Quantum bond vibrations in a C₁₆H₁₂ skeleton with one five-membered ring and two six-membered rings

In a Su–Schrieffer–Heeger model without Coulomb terms, 16 π electrons in all, each of spin ½, move on 16 carbon atoms, bonded along 1–2–3–4–5–6–7–2, 3–16–15–14–4, 6–8–9–10–11–12–13–8. The one-electron matrix h has −t on each of the 18 bonds, and each t is the coordinate of its own untruncated oscillator, with the potential (t − 1)²/κ and the quantum ω. In units of an unstrained bond's hopping, κ = 0.6 and ω = 0.1. Enclose the ground energy E, counted from the free oscillators' zero-point energy.

Bounds are rounded outwards (lower ones down, upper ones up), and both terms of a bond's energy are rounded so as to lower it. The tables' gaps come from the printed numbers.

At t = 1, det(x + h) = (x − 1)²(x + 1)(x¹³ + x¹² − 16x¹¹ − 16x¹⁰ + 95x⁹ + 93x⁸ − 260x⁷ − 240x⁶ + 331x⁵ + 265x⁴ − 175x³ − 91x² + 36x + 4). The occupied Hückel levels are −2.433, −2.116, −1.650, −1.451, −1.000, −1.000, −0.640, −0.452, which give −21.484. A Lewis structure that doubles 1–2, 3–16, 4–5, 6–7, 8–13, 9–10, 11–12, 14–15, at t = 1.6, gives E ≤ −8·2.6 = −20.8.

At any geometry the electrons' energy is at least −tr|X|, with X = h − μ, and tr|X| ≤ tr(A + XA⁻¹X)/2 for every matrix A > 0. That is quadratic in the t's, so H lies above a set of softened harmonic oscillators. For μ = 0 and a diagonal A, each atom adds −A/2. A bond gains −ct², with c the mean of 1/A on its two atoms, and its ground energy is −c/(1 − κc) + (ω/2)(√(1 − κc) − 1).
A = 2.1, as in McClelland's bound, gives E ≥ −16·1.05 − 18(0.6667 + 0.0078) = −28.941. Better, take A = 1.5 on the one atom with one bond, 2 on the ten atoms with two bonds and 2.4 on the five atoms with three bonds:
one bond of type 1–3: c = 13/24, 1 − κc = 27/40, energy −0.8025 − 0.009
six bonds of type 2–2: c = 1/2, 1 − κc = 7/10, energy −0.7143 − 0.0082
eight bonds of type 2–3: c = 11/24, 1 − κc = 29/40, energy −0.6322 − 0.0075
three bonds of type 3–3: c = 5/12, 1 − κc = 3/4, energy −0.5556 − 0.0067
So E ≥ −(1·1.5 + 10·2 + 5·2.4)/2 − 1·0.8115 − 6·0.7225 − 8·0.6397 − 3·0.5623 = −28.701.

From above, relaxing the bonds to t = 1 + κp, with p the bond order, moves the levels to −3.24, −2.88, −2.27, −1.96, −1.41, −1.38, −0.93, −0.69, at an elastic cost of 4.029. From the unrounded levels, that determinant gives E ≤ −25.471, and mixing in states with one phonon and one electron–hole pair gives E ≤ −25.523 (40 ms). The unrounded levels' HOMO–LUMO gap goes from 0.546 to 0.888. The tables give upper minus lower bound relative to the upper bound's gain over Hückel, here 4.039. The choice A = |X|, with μ at the Fermi level, makes the inequality exact at one geometry. At the relaxed one its diagonal is 1.21, 2.20, 2.01, 2.09, 1.69, 2.12, 1.65, 2.12, 1.81, 1.87, 1.84, 1.87, 1.81, 1.69, 1.80, 1.69. The first two rows are worked above, and each later bound is a separate certificate with a full matrix A.
A | E ≥ | gap
a number | −28.941 | 85%
by number of bonds | −28.701 | 79%
|X| with every t ≈ 1.36 | −26.065 | 13%
|X| at the relaxed geometry | −25.718 | 4.8%
optimized (40 ms) | −25.709 | 4.6%

At the relaxed geometry the comparison potential touches the true one and is convex, so for classical nuclei that geometry is the global minimum (to 10⁻⁶ in energy). The optimized A leaves frequencies of 0.51 to 0.86 times ω. Against the determinant it loses 0.238, 2.5% of that in the potential's minimum and 97.5% in zero-point energy, while the phonon admixture gains 0.052. Uncertified:
bonds | Hückel p | relaxed t | mean t in the lower bound
1–2 | 0.72 | 1.47 | 1.46
2–3 | 0.42 | 1.22 | 1.23
2–7 | 0.51 | 1.27 | 1.28
3–4 | 0.47 | 1.26 | 1.27
3–16 | 0.66 | 1.43 | 1.41
4–5 | 0.63 | 1.41 | 1.40
4–14 | 0.51 | 1.28 | 1.28
5–6 | 0.57 | 1.31 | 1.32
6–7 | 0.67 | 1.44 | 1.42
6–8 | 0.37 | 1.20 | 1.20
8–9, 8–13 | 0.62 | 1.38 | 1.37
9–10, 12–13 | 0.68 | 1.41 | 1.40
10–11, 11–12 | 0.66 | 1.40 | 1.39
14–15 | 0.72 | 1.46 | 1.45
15–16 | 0.59 | 1.32 | 1.32

one change | range of relaxed t | E ≥, relaxed A | E ≥, optimized A | E ≤ | gap
ω = 0.03 | as above | −25.546 | −25.544 | −25.487 | 1.4%
ω = 0.3 | as above | −26.210 | −26.153 | −25.613 | 13%
ω = 0.5 | as above | −26.702 | −26.570 | −25.689 | 21%
ω = 1 | as above | −27.931 | −27.534 | −25.840 | 39%
κ = 0.1 | 1.04 to 1.07 | −22.192 | −22.191 | −22.154 | 5.5%
κ = 0.2 | 1.07 to 1.15 | −22.898 | −22.896 | −22.826 | 5.2%
κ = 0.3 | 1.11 to 1.23 | −23.604 | −23.600 | −23.498 | 5.1%
κ = 1.2 | 1.36 to 2.03 | unstable | −29.947 | −29.635 | 3.8%
κ = 1.5 | 1.42 to 2.33 | unstable | −32.091 | −31.734 | 3.5%